A quantum dot of 15 unit cubes in two layers

Layer 1:
A · · ·
B C D ·
E F G H

Layer 2:
· · · ·
I J K L
M N O ·

Layers are stacked along z, with x to the right and y up the page. Bound the lowest eigenvalue λ of the continuum −∇² in the union of A to O, with ψ = 0 on its surface. How is the kinetic energy shared between the directions?

Bounds, including the ranges in percent, are rounded outwards (lower ones down, upper ones up). Gaps and those ranges come from the printed bounds.

Enlarging the dot lowers λ, so the enclosing 4×3×2 box gives λ ≥ π²(1/16 + 1/9 + 1/4) ≥ 4.180. The ball of the same volume 15, with a radius just under 1.5300, lies lower too (Faber–Krahn), so λ ≥ π²/1.5300² ≥ 4.216. Along a wall-to-wall chord of length ℓ, the kinetic energy is at least π²/ℓ² per unit probability. Summed over the axis-parallel chords through a point, 1/ℓ² is 1/16 + 1/9 + 1/4 = 61/144 in E; 1/9 + 1/9 + 1/4 = 17/36 in B; 1/16 + 1/4 + 1/4 = 9/16 in F, G, I, J and K; 1/9 + 1/4 + 1/4 = 11/18 in C, D, M, N and O; 1/16 + 1 + 1 = 33/16 in H and L; 1/9 + 1 + 1 = 19/9 in A. So λ ≥ 61π²/144 ≥ 4.180.

A plane section, which costs at least its own lowest level (certified separately), can replace two of the chords. Each cube then pays for its section and for the chord normal to it.

normal | sections and their lower bounds | a cheapest cube | λ ≥
x | ABEIM 4.69; CFJN, DGKO 4.93; H, L 19.73 | E: 4.69 + π²/16 | 5.30
y | BCDIJKL, EFGHMNO 3.49; A 19.73 | B: 3.49 + π²/9 | 4.58
z | ABCDEFGH 3.41; IJKLMNO 3.49 | B: 3.41 + π²/4 | 5.87

The inscribed 3×2×2 box BCDEFGIJKMNO gives λ ≤ 11π²/18 ≤ 6.032. A better trial state mixes the normalized ground states of four boxes, each extended by zero: u₁ on BCDEFGIJKMNO (3×2×2, level 6.032), u₂ on EFGH (4×1×1, level 20.36), u₃ on IJKL (4×1×1, level 20.36) and u₄ on ABE (1×3×1, level 20.84). Where they overlap, (∫uᵢuⱼ, ∫∇uᵢ·∇uⱼ) is (0.321, 1.79) for u₁u₂ and u₁u₃; (0.174, 0.812) for u₁u₄; (0.0859, 0.996) for u₂u₄. These are rounded to the safe side, and ψ = 100u₁ + u₂ + u₃ + 2u₄ has ∫ψ² ≥ 10204.3436 and ∫|∇ψ|² ≤ 61488.864, so λ ≤ 6.026.

Hersch's method gives each shared face its own number p, and adds p∫ψ² over that face to the energy on one side and −p∫ψ² on the other, which changes nothing in total. Each cube then separates into intervals with these Robin coefficients at their ends (∞ at walls), and λ is at least the lowest cube's level. The table gives each interval's two coefficients and its ground state, with rounded constants and coordinates measured within the cube, and adds up the exact levels, each rounded down.

cube | x ends: ground state | y | z | level ≥
A | (∞, ∞): sin(πx) | (−3.72, ∞): sinh(3.72(1−y)) | (∞, ∞): sin(πz) | 9.869 − 13.806 + 9.869 = 5.932
B | (∞, −0.42): sin(1.25x) | (0.01, 3.72): sin(1.25(1−y) + 0.33) | (∞, 0.17): sin(1.67z) | 1.551 + 1.571 + 2.795 = 5.917
C | (0.42, 0.46): cos(0.905x − 0.43) | (0.05, ∞): sin(1.60(1−y)) | (∞, 0.03): sin(1.59z) | 0.818 + 2.566 + 2.527 = 5.911
D | (−0.46, ∞): sin(1.21(1−x)) | (−0.12, ∞): sin(1.49(1−y)) | (∞, −0.11): sin(1.50z) | 1.455 + 2.221 + 2.242 = 5.918
E | (∞, −0.63): sin(1.02x) | (∞, −0.01): sin(1.56y) | (∞, −0.02): sin(1.56z) | 1.031 + 2.447 + 2.427 = 5.905
F | (0.63, 0.55): cos(1.04x − 0.55) | (∞, −0.05): sin(1.54y) | (∞, 0): sin(πz/2) | 1.071 + 2.366 + 2.467 = 5.904
G | (−0.55, 3.72): sin(0.732(1−x) + 0.19) | (∞, 0.12): sin(1.64y) | (∞, 0.11): sin(1.64z) | 0.536 + 2.701 + 2.682 = 5.919
H | (−3.72, ∞): sinh(3.72(1−x)) | (∞, ∞): sin(πy) | (∞, ∞): sin(πz) | −13.806 + 9.869 + 9.869 = 5.932
I | (∞, −0.57): sin(1.09x) | (0.07, ∞): sin(1.61(1−y)) | (−0.17, ∞): sin(1.45(1−z)) | 1.184 + 2.605 + 2.115 = 5.904
J | (0.57, 0.54): cos(1.01x − 0.52) | (0.01, ∞): sin(1.58(1−y)) | (−0.03, ∞): sin(1.55(1−z)) | 1.014 + 2.487 + 2.407 = 5.908
K | (−0.54, 3.72): sin(0.747(1−x) + 0.20) | (0.1, ∞): sin(1.63(1−y)) | (0.11, ∞): sin(1.64(1−z)) | 0.557 + 2.663 + 2.682 = 5.902
L | (−3.72, ∞): sinh(3.72(1−x)) | (∞, ∞): sin(πy) | (∞, ∞): sin(πz) | −13.806 + 9.869 + 9.869 = 5.932
M | (∞, −0.61): sin(1.04x) | (∞, −0.07): sin(1.52y) | (0.02, ∞): sin(1.58(1−z)) | 1.082 + 2.325 + 2.507 = 5.914
N | (0.61, 0.48): cos(0.997x − 0.55) | (∞, −0.01): sin(1.56y) | (0, ∞): cos(πz/2) | 0.994 + 2.447 + 2.467 = 5.908
O | (−0.48, ∞): sin(1.19(1−x)) | (∞, −0.1): sin(1.50y) | (−0.11, ∞): sin(1.50(1−z)) | 1.407 + 2.263 + 2.242 = 5.912

Hence λ ≥ 5.902, set by K, which beats the planes' 5.87. Subdividing tightens this. Each row below uses the optimal p on its grid for the lower bound, and Rayleigh–Ritz with piecewise triquadratic functions for the upper one. Graded parts grow as 1:3:5 from both ends.

parts per side | numbers p | functions | lower | upper | gap/upper | time
1 | 23 | 51 | 5.910 | 6.028 | 2.0% | 10 ms
2 equal | 272 | 647 | 5.932 | 5.980 | 0.80% | 50 ms
4 equal | 2528 | 6351 | 5.950 | 5.973 | 0.39% | 0.6 s
4 graded | 2528 | 6351 | 5.957 | 5.972 | 0.25% | 0.7 s
6 graded | 8928 | 22871 | 5.9627 | 5.9697 | 0.12% | 7.7 s

Let T be the ground state's kinetic energy along one axis. Multiplying that term by t is the same as dividing lengths along the axis by √t, and the new level is at most 5.9697 + (t − 1)T.

axis | t | lower | upper | hence
x | 0.64 | 5.580 | 5.592 | T ≤ 1.09
x | 1.44 | 6.409 | 6.429 | T ≥ 0.998
y | 0.64 | 5.077 | 5.090 | T ≤ 2.48
y | 1.44 | 7.025 | 7.043 | T ≥ 2.39
z | 0.64 | 5.061 | 5.077 | T ≤ 2.53
z | 1.44 | 7.049 | 7.063 | T ≥ 2.45

With 5.9627 ≤ λ ≤ 5.9697, T is 16% to 19% of λ along x (the best trial state has 17.5%), 40% to 42% of λ along y (the best trial state has 40.9%) and 41% to 43% of λ along z (the best trial state has 41.6%).